A particle in a polyomino of 14 squares with two partitions

· · A · · ·
B C D E F G
H I J K L M
· N · · · ·

A to N are unit squares. Walls of zero thickness stand between H and I and between K and L. Bound the lowest eigenvalue λ of the continuum −∇² in the lettered region, with ψ = 0 on its walls. Where is the coarse lower bound's slack?

Bounds are rounded outwards (lower ones down, upper ones up). Gaps come from the printed bounds.

Enlarging the region lowers λ, so the enclosing 6×4 box gives λ ≥ π²(1/36 + 1/16) ≥ 0.8910. Rounding it into a disc of the same area 14 also lowers it (Faber–Krahn), so λ ≥ 2.4048²π/14 ≥ 1.297. Along a wall-to-wall chord of length ℓ, the kinetic energy is at least π²/ℓ² per unit probability. Summed over the axis-parallel chords through a point, 1/ℓ² is 1/36 + 1/9 = 5/36 in C and D; 1/9 + 1/9 = 2/9 in I and J; 1/36 + 1/4 = 5/18 in B, E, F and G; 1/9 + 1/4 = 13/36 in K; 1/4 + 1/4 = 1/2 in L and M; 1/9 + 1 = 10/9 in A and N; and no less in H. So λ ≥ 5π²/36 ≥ 1.370.

The inscribed 3×2 rectangle CDEIJK gives λ ≤ 13π²/36 ≤ 3.565. A better trial state mixes the normalized ground states of four rectangles, each extended by zero: u₁ on CDEIJK (3×2, level 3.565), u₂ on BCDEFG (6×1, level 10.15), u₃ on ADJ (1×3, level 10.97) and u₄ on CIN (1×3, level 10.97). Where they overlap, (∫uᵢuⱼ, ∫∇uᵢ·∇uⱼ) is (0.492, 1.35) for u₁u₂; (0.580, 1.28) for u₁u₃; (0.290, 0.637) for u₁u₄; (0.357, 0.490) for u₂u₃; (0.130, 0.180) for u₂u₄. These are rounded to the safe side, and ψ = 20u₁ + u₂ + 2u₃ + u₄ has ∫ψ² ≥ 485.368 and ∫|∇ψ|² ≤ 1675.2, so λ ≤ 3.452.

Hersch's method gives each shared edge its own number p, and adds p∫ψ² over that edge to the energy on one side and −p∫ψ² on the other, which changes nothing in total. Each square then separates into intervals with these Robin coefficients at their ends (∞ at walls), and λ is at least the lowest square's level. The table gives each interval's two coefficients and its ground state, with rounded constants and coordinates measured within the square, and adds up the exact levels, each rounded down.

square | x ends: ground state | y ends: ground state | level ≥
A | (∞, ∞): sin(πx) | (−2.6, ∞): sinh(2.57(1−y)) | 9.869 − 6.604 = 3.265
B | (∞, −1.8): sinh(1.68x) | (2.6, ∞): sin(2.40(1−y)) | −2.819 + 5.744 = 2.925
C | (1.8, −0.7): sinh(0.343x + 0.19) | (0.3, ∞): sin(1.74(1−y)) | −0.118 + 3.032 = 2.914
D | (0.7, 0.8): cos(1.15x − 0.55) | (0.1, 2.6): sin(1.22(1−y) + 0.44) | 1.328 + 1.477 = 2.805
E | (−0.8, 1.2): sinh(0.704(1−x) + 0.67) | (0.5, ∞): sin(1.84(1−y)) | −0.496 + 3.373 = 2.877
F | (−1.2, 0.7): cosh(1.26(1−x) + 0.63) | (1.4, ∞): sin(2.15(1−y)) | −1.580 + 4.615 = 3.035
G | (−0.7, ∞): sin(0.921(1−x)) | (−0.2, ∞): sin(1.43(1−y)) | 0.847 + 2.050 = 2.897
H | (∞, ∞): sin(πx) | (∞, −2.6): sinh(2.57y) | 9.869 − 6.604 = 3.265
I | (∞, −0.2): sin(1.43x) | (2.6, −0.3): sin(0.916y + 0.34) | 2.050 + 0.838 = 2.888
J | (0.2, 0.4): cos(0.750x − 0.26) | (∞, −0.1): sin(1.50y) | 0.562 + 2.263 = 2.825
K | (−0.4, ∞): sin(1.26(1−x)) | (∞, −0.5): sin(1.17y) | 1.598 + 1.358 = 2.956
L | (∞, 1): sin(2.03x) | (∞, −1.4): sinh(1.14y) | 4.115 − 1.301 = 2.814
M | (−1, ∞): (1−x) | (∞, 0.2): sin(1.69y) | 2.851
N | (∞, ∞): sin(πx) | (∞, −2.6): sinh(2.57y) | 9.869 − 6.604 = 3.265

Hence λ ≥ 2.805, set by D. Subdividing tightens this. Each row below uses the optimal p on its grid for the lower bound, and Rayleigh–Ritz with piecewise biquadratic functions for the upper one. Graded parts grow as 1:3:5:… from both ends.

parts per side | numbers p | functions | lower | upper | gap/upper | time
1 | 16 | 33 | 2.866 | 3.160 | 9.3% | 7 ms
2 equal | 88 | 177 | 2.927 | 3.113 | 6.0% | 20 ms
4 equal | 400 | 801 | 2.998 | 3.094 | 3.1% | 50 ms
8 equal | 1696 | 3393 | 3.039 | 3.086 | 1.5% | 0.4 s
8 graded | 1696 | 3393 | 3.059 | 3.080 | 0.68% | 0.2 s
16 graded | 6976 | 13953 | 3.0726 | 3.0788 | 0.20% | 1.1 s

The certificate's 2.805 closes 84% of the gap between the chords' 1.370 and the upper bound 3.0788.

With undivided squares, the best p makes all 14 levels equal, and their Lagrange multipliers act as probabilities. On the best trial state the 14 inequalities have a total slack of 3.0788 − 2.866 ≈ 0.21. The shares, uncertified, are:

square | multiplier | trial probability | slack
D | 31.8% | 32.7% | 36.5%
J | 22.5% | 24.8% | 3.1%
C | 11.4% | 11.3% | 13.6%
E | 11.3% | 10.6% | 15.3%
I | 10.7% | 10.4% | 14.5%
K | 7.6% | 7.9% | 3.1%
A | 1.4% | 0.9% | 3.7%
F | 1.3% | 0.6% | 3.5%
B | 0.7% | 0.4% | 2.1%
N | 0.4% | 0.2% | 1.8%
L | 0.4% | 0.1% | 1.6%
H | 0.1% | <0.1% | 1.1%
the other two together | 0.4% | 0.1% | 0.1%